Raising a lower bound with batches of operators: the π electrons of the cation C=CS[CH2+]

The cation C₃H₅S⁺ (SMILES C=CS[CH2+], with its heavy atoms numbered from the left). Bond lengths in Å: C1–C2 1.33; S–C4 1.62. We keep 4 electrons in 4 localized RHF/6-31G orbitals, and freeze the other 34. Filled in the mean field: 1 = π(S–C4), 2 = π(C1–C2). Empty: 3 = π*(S–C4), 4 = π*(C1–C2).

Let a_p and b_p remove an up and a down electron from orbital p, and E_pq = a_p†a_q + b_p†b_q. Then H = Σ h_pq E_pq + ½ Σ (pq|rs) (E_pq E_rs − δ_qr E_ps) is defined by these rounded integrals, with h_pq = h_qp and (pq|rs) = (qp|rs) = (rs|pq). Any others are set to zero. That can drop small repulsion integrals, apart from their mean field, which we add to h. With that and the rounding, this H is only a model of the active space. Energies are in millihartree.
h11 = −1523, h22 = −1468, h33 = −1203, h44 = −1143, h12 = −74, h13 = −82, h14 = 15, h23 = 10, h24 = 95, h34 = 7
(11|11) = 411, (11|22) = 215, (11|33) = 388, (11|44) = 203, (22|22) = 445, (22|33) = 200, (22|44) = 455, (33|33) = 463, (33|44) = 187, (44|44) = 503
(12|12) = 6, (13|13) = 112, (14|14) = 5, (23|23) = 16, (24|24) = 135, (34|34) = 6
(11|13) = 28, (11|14) = 20, (11|23) = 26, (11|24) = −37, (11|34) = 10, (22|12) = 18, (22|13) = 24, (22|14) = −24, (22|23) = −44, (22|24) = −24, (22|34) = 6, (33|12) = −16, (33|13) = −68, (33|14) = 19, (33|23) = 43, (33|24) = −33, (44|12) = 15, (44|13) = 27, (44|14) = −27, (44|23) = −49, (44|24) = 22
(12|13) = 18, (12|14) = −3, (12|23) = −6, (12|24) = −13, (12|34) = 4, (13|23) = −19, (13|34) = 12, (14|23) = 7, (23|34) = −2, (24|34) = −24

E₀ is the lowest energy of this finite-basis H for 4 electrons with total spin 0. ⟨H⟩ is linear in the moments γ_pq = ⟨E_pq⟩ and Γ(pq|rs) = ⟨E_pq E_rs⟩ − δ_qr γ_ps, the spin-free one- and two-electron reduced density matrices (RDMs). As H is real, we can take the state to be real, with γ_pq = γ_qp and Γ(pq|rs) = Γ(rs|pq) = Γ(qp|sr). Minimizing ⟨H⟩ over all values of the moments that meet a chosen set of necessary conditions is a semidefinite program, and gives a lower bound (the variational 2-RDM method, or bootstrap).

Our operators are the excitations E_pq, the triplet excitations M_pq = √6 b_p†a_q, the singlet pairs S_pq = b_q a_p + b_p a_q, the triplet pairs T_pq = √6 a_q a_p, the hole pairs S† and T†, and c_p = √2 a_p and c†. The square roots only clear fractions. Averaging a state over all directions of its spin leaves γ and Γ unchanged, so we always do so, for trial states too. Then γ and Γ determine the averages of our operators' products, through ⟨a_p†a_q⟩ = γ_pq/2, ⟨a_p†b_r†b_s a_q⟩ = [2Γ(pq|rs) + Γ(ps|rq)]/6 and ⟨a_p†a_r†a_s a_q⟩ = [Γ(pq|rs) − Γ(ps|rq)]/6, and the same with a and b exchanged.

The N-representability conditions that we impose are:
- Sum rules, two for the number of electrons and one for the total spin: Σ γ_pp = 4, Σ_r Γ(pq|rr) = 3γ_pq and Σ_r Γ(pr|rq) = 0.
- The square O†O has ⟨O†O⟩ ≥ 0 for every real combination O of the operators in a chosen basis, so that their moment matrix ⟨A†B⟩ is positive semidefinite. It has a block for each type of operator, and the constant 1 counts as type E. Complete blocks give the P (S, T), Q (S†, T†) and G (E, M) conditions.

For a cubic operator O, the three-body terms cancel in the anticommutator {O†, O} = O†O + OO†, which we take as its square. So ⟨{O†, O}⟩ ≥ 0 is one more condition on the same moments (Erdahl). Cubic operators in the basis get blocks of their own, with entries ⟨{A†, B}⟩. The blocks Ec and Ma hold the products E_pq c_r (spin 1/2) and M_pq a_r (spin 3/2), and if complete they give the T2 condition. Sc and Ta hold S_pq c_r (spin 1/2) and T_pq a_r (spin 3/2), and give T1. Not all are independent, as S_pq c_r + S_qr c_p + S_rp c_q = 0.

This H is small enough to diagonalize, so we do that first. To make a trial state, we take the main kets of the exact lowest state, and optimize and round their amplitudes. This trial state, which we don't normalize, gives an upper bound. In its kets, pq creates the singlet pair a_p†b_q† + a_q†b_p†, and pp creates a_p†b_p†.
ψ = 1000|11 22⟩ − 204|22 33⟩ − 201|11 44⟩ − 54|12 33⟩ − 50|13 22⟩ + 40|33 44⟩ − 27|14 23⟩ − 21|11 33⟩ + 19|11 24⟩ + 18|11 34⟩ − 13|13 24⟩ + 11|13 44⟩ + 8|22 34⟩ + 8|23 44⟩ − 7|12 44⟩ − 5|14 33⟩ + 4|14 22⟩ − 3|24 33⟩
Its energy is U ≈ −4330.880, and its correlation energy, counted from its first ket, is 53. The orbitals hold 1.91, 1.91, 0.10 and 0.08 electrons. By the gap we mean U minus the lower bound, and by a gain or loss a rise or fall of the lower bound. We also use E₀ to judge our progress and decide when to stop.

We start with every linear and quadratic operator in the basis. The bound is then −4331.578.

For a large molecule, one solve for each operator is too slow, so here we add batches of up to 5. A candidate is an operator or small group that would give its block a negative eigenvalue at the minimizer, and its square is that of the lowest eigenvector. In each round we shortlist up to 80 candidates, by cheap estimates that use ψ. Choices are made before rounding, and ties or very near ties are broken arbitrarily. Gains, losses and computed bounds follow from the rounded gaps, so a very small gain or loss shows as zero. Moments, matrix entries, weights and other diagnostics are each rounded from unrounded values, so they can disagree in the last digits, or show as zero when small. Numbers are computed in floating point unless they are called proved. Proved bounds are rounded outwards, and the windows between them come from the printed numbers, as do percentages. By the minimizer we mean the optimal moments, taken near their analytic centre if they aren't unique.

If a square averages to −v at the minimizer, forcing it up to zero should raise the bound by about kv²/2, where k is its stiffness. A new operator often gains more than that, since it allows other squares too. One extra solve gives the stiffness of every square: 1/k = gᵀ(∇²Φ)⁻¹g, where g is the gradient of that average with respect to the independent moments, and Φ = −μ Σ log det is the interior-point solver's barrier, summed over the blocks and scalar inequalities, at the central path's point with μ = gap/200.

Candidates can overlap, if they push the minimizer the same way. With C_ij = g_iᵀ(∇²Φ)⁻¹g_j, the overlap of two is C_ij/√(C_ii C_jj), and a batch's joint estimate is the maximum of w·v − wᵀCw/2 over weights w ≥ 0. We fill batches in several ways: by violation per operator, by estimate per operator, by whatever adds most to the joint estimate per operator, and by estimate within each of the two most promising blocks, if that gives a full batch that is new. To offset the factors √6, we divide the violations in blocks Ma and Ta by 1.5 before comparing them. We then solve again for each batch and keep the best. The gains of single candidates and pairs are shown only for comparison, and the pairs are mostly those with the lowest and highest overlaps.

The dual solution is a certificate: it writes ⟨H⟩ as the bound plus nonnegative terms, such as weighted squares. A term's slack is its value in ψ, so the slacks add up to the gap and show where the bound, or ψ, falls short. In a tight certificate, an operator's square can therefore have a large weight only if the operator nearly annihilates ψ. A certificate's split into squares isn't unique, so squares that we quote in different places can come from different splits.

Round 1. The gap is 0.698.
Terms with most slack, taking at most one from each block: the square of M24 − 0.36 M33 − 0.32 M11 + 0.29 M13 + … with weight 64 has 0.17; the square of S33 − 0.47 S13 + 0.21 S23 + 0.18 S11 + … with weight 44 has 0.12.
The candidates in any of the batches:
add | lowest eigenvector of the enlarged matrix | eigenvalue −v | eigenvector's square in ψ | k | kv²/2 | gain
M31a4, M42a4 | M42a4 − 0.2 M31a4 | −0.0089 | 0.0027 | 4600 | 0.18 | 0.235
S14c3, S33c2, S34c1 | 0.8 S14c3 − 0.6 S34c1 − 0.2 S33c2 | −0.014 | 0.0040 | 1800 | 0.18 | 0.243
S22c4, S33c4 | S22c4 + 0.05 S33c4 | −0.0062 | 0.0079 | 3800 | 0.073 | 0.055
S23c4, S44c1 | S23c4 − 0.2 S44c1 | −0.0084 | 0.0029 | 1400 | 0.049 | 0.057
Some pairs of them:
one | other | overlap | gain from both
M31a4, M42a4 | S14c3, S33c2, S34c1 | 0.97 | 0.243
M31a4, M42a4 | S22c4, S33c4 | 0.50 | 0.235
M31a4, M42a4 | S23c4, S44c1 | 0.18 | 0.288
The batches:
filled by | candidates | sum of estimates | joint estimate | gain
most violated | S14c3, S33c2, S34c1; S23c4, S44c1 | 0.229 | 0.19 | 0.304
highest estimates | M31a4, M42a4; S14c3, S33c2, S34c1 | 0.36 | 0.18 | 0.243
best joint estimate | M31a4, M42a4; S23c4, S44c1 | 0.229 | 0.20 | 0.288
block Sc only | S14c3, S33c2, S34c1; S22c4, S33c4 | 0.253 | 0.18 | 0.248
We keep S14c3, S23c4, S33c2, S34c1 and S44c1.

Round 2. The gap is 0.394.
Slack in each block or other part of the certificate, leaving out any that rounds to zero: E 0.085, M 0.059, S 0.093, S† 0.066, T 0.006, T† 0.006, Sc 0.079.
Terms with most slack: the square of S33 − 0.32 S13 + 0.19 S11 + 0.17 S23 + … with weight 82 has 0.07; the square of E33 + 0.98 E11 + 0.34 E23 − 1.98 + … with weight 120 has 0.06.
The candidates in any of the batches:
add | eigenvector | −v | in ψ | k | kv²/2 | gain
S11c3, S22c3 | 0.6 S11c3 + 0.6 S14c3 − 0.5 S34c1 − 0.1 S33c2 + … | −0.0057 | 0.0024 | 1800 | 0.029 | 0.065
S11c3, S22c3, S44c3 | 0.7 S11c3 + 0.5 S14c3 − 0.5 S34c1 − 0.2 S22c3 + … | −0.0080 | 0.0023 | 1300 | 0.042 | 0.072
S22c1 | 0.7 S14c3 − 0.7 S34c1 − 0.1 S33c2 + 0.024 S22c1 + … | −0.0018 | 0.00050 | 35000 | 0.057 | 0.053
S22c4 | 0.7 S23c4 − 0.6 S22c4 + 0.2 S14c3 + 0.2 S34c1 + … | −0.0052 | 0.0017 | 1800 | 0.024 | 0.034
S24c1 | 0.7 S34c1 − 0.5 S24c1 − 0.4 S14c3 − 0.2 S23c4 + … | −0.0021 | 0.00079 | 5500 | 0.012 | 0.025
Some pairs of them:
one | other | overlap | gain from both
S11c3, S22c3 | S22c4 | 0.31 | 0.114
S11c3, S22c3, S44c3 | S22c4 | 0.33 | 0.154
S22c1 | S22c4 | −0.19 | 0.108
S22c4 | S24c1 | −0.02 | 0.059
The batches:
filled by | candidates | sum of estimates | joint estimate | gain
most violated | S22c4; S11c3, S22c3; S24c1; S22c1 | 0.122 | 0.13 | 0.229
highest estimates | S22c1; S22c4; S11c3, S22c3; S24c1 | 0.122 | 0.13 | 0.229
best joint estimate | S22c1; S22c4; S11c3, S22c3, S44c3 | 0.123 | 0.13 | 0.203
We keep S11c3, S22c1, S22c3, S22c4 and S24c1.

Round 3. The gap is 0.165.
Slack by part: E 0.036, M 0.035, S 0.024, S† 0.017, Sc 0.053.
The candidates in any of the batches:
add | eigenvector | −v | in ψ | k | kv²/2 | gain
S11c2 | 0.7 S23c4 − 0.5 S11c3 + 0.2 S14c3 + 0.018 S11c2 + … | −0.00091 | 0.00063 | 50000 | 0.021 | 0.022
S11c4 | 0.5 S23c4 − 0.5 S34c1 + 0.4 S11c3 + 0.07 S11c4 + … | −0.0013 | 0.00035 | 25000 | 0.021 | 0.022
S12c3 | 0.5 S11c3 − 0.5 S22c4 − 0.5 S12c3 + 0.3 S34c1 + … | −0.0015 | 0.00048 | 5100 | 0.006 | 0.026
S13c2 | 0.6 S34c1 − 0.4 S23c4 + 0.4 S13c2 + 0.4 S11c3 + … | −0.0015 | 0.00053 | 18000 | 0.020 | 0.024
S14c2 | 0.7 S14c2 − 0.6 S14c3 − 0.2 S11c3 − 0.2 S24c1 + … | −0.00082 | 0.00031 | 10000 | 0.003 | 0.006
S33c1 | 0.5 S23c4 + 0.5 S14c3 − 0.4 S11c3 − 0.3 S33c1 + … | −0.0013 | 0.00079 | 10000 | 0.008 | 0.019
S33c4 | 0.7 S24c1 + 0.6 S34c1 + 0.3 S22c4 + 0.04 S33c4 + … | −0.0011 | 0.00048 | 32000 | 0.019 | 0.022
S44c2 | 0.8 S44c2 + 0.6 S23c4 − 0.2 S11c3 + 0.1 S44c1 + … | −0.0026 | 0.00046 | 12000 | 0.041 | 0.055
S44c3 | 0.8 S22c4 − 0.6 S34c1 − 0.2 S14c3 + 0.025 S44c3 + … | −0.0010 | 0.00029 | 29000 | 0.015 | 0.022
Some pairs of them:
one | other | overlap | gain from both
S11c4 | S44c2 | −0.05 | 0.065
S12c3 | S33c1 | 0.76 | 0.039
S14c2 | S33c1 | 0.57 | 0.025
S44c2 | S44c3 | −0.33 | 0.074
The batches:
filled by | candidates | sum of estimates | joint estimate | gain
most violated | S44c2; S12c3; S13c2; S33c1; S11c4 | 0.096 | 0.088 | 0.121
highest estimates | S44c2; S11c2; S11c4; S13c2; S33c4 | 0.122 | 0.10 | 0.115
best joint estimate | S44c2; S44c3; S13c2; S11c4; S14c2 | 0.100 | 0.14 | 0.125
We keep S11c4, S13c2, S14c2, S44c2 and S44c3. To see why S22c4 and S44c3 go together, note that (S22c4)†|11 34⟩ = −(S44c3)†|11 22⟩. These kets have amplitudes 18 and 1000 in ψ, so they cancel in the adjoint of S22c4 + 0.018 S44c3. Its square averages to 0.0041 in ψ, against 0.0063 for S22c4 alone.

With 15 operators added, the bound is −4330.920 and the gap is 0.040. We stop here, because little is left to gain in this way.

To judge what completing one block would gain, we can add up kv²/2 over the negative eigenvectors that it would have at the last minimizer:
block | lowest eigenvalue | Σ kv²/2 | gain
Ec | −0.0011 | 0.070 | 0.031
Ma | −0.0017 | 0.023 | 0.027
Sc | −0.0017 | 0.024 | 0.027
Ta | 0 | 0 | 0.000
Completing every cubic block would leave a gap of 0.009.

The sum-of-squares certificate for the conditions that we chose, rounded to rational numbers and verified in exact arithmetic, proves E₀ ≥ −4330.920. These are some of its main squares:
weight | operator | slack
110 | S44 + 0.25 S24 + 0.2 S22 + 0.06 S34 + … | 0.002
99 | S33 − 0.31 S13 + 0.19 S11 + 0.12 S23 + … | 0.008
40 | S34c1 − 0.4 S24c1 − 0.31 S14c2 + 0.25 S44c2 + … | 0.001
29 | S24c1 − 0.77 S11c3 − 0.33 S22c4 − 0.32 S14c3 + … | 0.003
21 | S22c4 − 0.63 S23c4 − 0.52 S11c3 − 0.22 S44c2 + … | 0.001
19 | S44c2 + 0.57 S14c3 + 0.31 S23c4 − 0.29 S14c2 + … | 0.003
Note that S33|22 33⟩ = S11|11 22⟩. These kets have amplitudes −204 and 1000 in ψ, so they cancel in S33 + 0.2 S11. Its square averages to 0.023 in ψ, against 0.18 for S33 alone.
Since S22c4 takes an electron from the nearly empty π*(C1–C2), and its adjoint puts an electron into the nearly full π(C1–C2), both nearly annihilate ψ, and its square averages to only 0.0063 there.
Since S44c2 takes an electron from the nearly empty π*(C1–C2), and its adjoint puts an electron into the nearly full π(C1–C2), both nearly annihilate ψ, and its square averages to only 0.025 there.

With the trial state, we have proved −4330.920 ≤ E₀ ≤ −4330.879, a window of 0.041, or 0.077% of ψ's correlation energy. Our earlier diagonalization gave E₀ ≈ −4330.888, so the lower bound is off by 0.032 and the upper by 0.009.